A wire network of seven cells at flux 3/10 per square

· · 1 2 3
· 4 5 · ·
· 5 5 · ·
6 7 · · ·

Equal digits mark the unit squares of one cell, and thin wires follow the cells' outlines. With f = 3/10 flux quanta per square, bound the lowest eigenvalue λ of (−i d/ds − a)², where a is the vector potential along a wire and junctions are Kirchhoff. In a superconductor, λ sets the Little–Parks shift of Tc.

Bounds are rounded outwards (lower ones down, upper ones up). Percentages come from the printed bounds.

From the picture's lower left corner, the junctions are at A(3, 4), B(4, 4), C(2, 3), D(3, 3), E(4, 3), F(1, 2), G(1, 1), H(2, 1), I(1, 0). A ring of length P whose flux is δ from an integer costs at least (2πδ/P)². Share out each wire's kinetic energy among rings:

cells enclosed | wires | P | flux | level | share | share×level ≥
4 | CF CF′ | 4 | 3/10 | 9π²/400 | 1/2 | 0.1110
6 | GI GI′ | 4 | 3/10 | 9π²/400 | 1/2 | 0.1110
7 | GH GI HI | 4 | 3/10 | 9π²/400 | 1/2 | 0.1110
1, 2 | AB AC BE CD DE | 6 | 3/5 | 4π²/225 | 1/2 | 0.0877
2, 3 | AB AD BE′ DE | 6 | 3/5 | 4π²/225 | 1/2 | 0.0877
1, 4, 5 | AC AD CF′ DH FG GH | 10 | 3/2 | π²/100 | 1/2 | 0.0493
5, 6, 7 | CD CF DH FG GI′ HI | 12 | 3/2 | π²/144 | 1/2 | 0.0342

No wire's shares may exceed 1 in all, and each wire collects share×level from every ring through it. The phase θ is for later.

wire | cells beside it | ℓ | θ = 2πf∫x dy | share used | cost per probability
AB | 2 | 1 | 0 | 1 | 0.0877 + 0.0877 = 0.1754
AC | 1 | 2 | −6π/5 | 1 | 0.0877 + 0.0493 = 0.1370
AD | 1, 2 | 1 | −9π/5 | 1 | 0.0877 + 0.0493 = 0.1370
BE | 2, 3 | 1 | −12π/5 | 1/2 | 0.0877
BE′ | 3 | 3 | −3π | 1/2 | 0.0877
CD | 1, 5 | 1 | 0 | 1 | 0.0877 + 0.0342 = 0.1219
CF | 4, 5 | 2 | −6π/5 | 1 | 0.1110 + 0.0342 = 0.1452
CF′ | 4 | 2 | −3π/5 | 1 | 0.1110 + 0.0493 = 0.1603
DE | 2 | 1 | 0 | 1 | 0.0877 + 0.0877 = 0.1754
DH | 5 | 3 | −18π/5 | 1 | 0.0493 + 0.0342 = 0.0835
FG | 5 | 1 | −3π/5 | 1 | 0.0493 + 0.0342 = 0.0835
GH | 5, 7 | 1 | 0 | 1 | 0.1110 + 0.0493 = 0.1603
GI | 6, 7 | 1 | −3π/5 | 1 | 0.1110 + 0.1110 = 0.2220
GI′ | 6 | 3 | 0 | 1 | 0.1110 + 0.0342 = 0.1452
HI | 7 | 2 | −6π/5 | 1 | 0.1110 + 0.0342 = 0.1452

The cheapest wire bounds the whole, so λ ≥ 0.0835, set by DH and FG. From above, London's trial state has constant modulus. If its phase winds (0, 0, 0, 0, 1, 0, 0) times around the cells, its loop currents 2πj obey Kirchhoff's equations, with lengths as resistances and winding − flux as the source:

4j₁ − j₂ − j₅ = −3/10
−j₁ + 4j₂ − j₃ = −3/10
−j₂ + 4j₃ = −3/10
4j₄ − 2j₅ = −3/10
−j₁ − 2j₄ + 8j₅ − j₇ = 1 − 9/10
4j₆ − j₇ = −3/10
−j₅ − j₆ + 4j₇ = −3/10

Thus j ≈ (−0.1178, −0.1314, −0.1079, −0.0949, −0.0398, −0.1027, −0.1106), and Σj×(right side) ≈ 0.1956. Times 4π², over the total length 25, this gives λ ≤ 0.3089. The windings (0, 1, 0, 0, 1, 0, 0) give the next-lowest value, 0.3463.

Solving on each wire gives an exact count. The levels below k² number Σ⌊kℓ/π⌋ plus the negative pivots of the Hermitian matrix with diagonal Σ cot kℓ and off-diagonals −Σexp(iθ)/sin kℓ.

Here every kℓ is below π, so only the pivots count.

k | pivots, A to I | count
0.4987 | 4.32, 2.73, 3.32, 3.00, 1.54, 2.26, 3.65, 0.496, 0.00080 | 0
0.4988 | 4.32, 2.73, 3.32, 3.00, 1.54, 2.26, 3.65, 0.493, −0.0066 | 1

The count gives 0.248701 ≤ λ ≤ 0.248802. The rings reach 34% of that upper bound, and London's exceeds it by 24%.

The three methods at this and other fields:

flux f | rings' bound, best shares | λ | London's bound | windings
1/12 | 0.0290 | 0.0511 to 0.0512 | 0.0524 | (0, 0, 0, 0, 0, 0, 0)
1/6 | 0.0616 | 0.110 to 0.111 | 0.113 | (0, 0, 0, 0, 1, 0, 0)
1/4 | 0.0629 | 0.180 to 0.181 | 0.204 | (0, 0, 0, 0, 1, 0, 0)
3/10 | 0.0894 | 0.248701 to 0.248802 | 0.309 | (0, 0, 0, 0, 1, 0, 0)
1/3 | 0.0609 | 0.293 to 0.294 | 0.388 | (0, 1, 0, 0, 1, 0, 0)
5/12 | 0.0660 | 0.335 to 0.336 | 0.472 | (0, 1, 0, 0, 2, 1, 0)
1/2 | 0.135 | 0.324 to 0.325 | 0.483 | (0, 1, 0, 0, 2, 1, 0)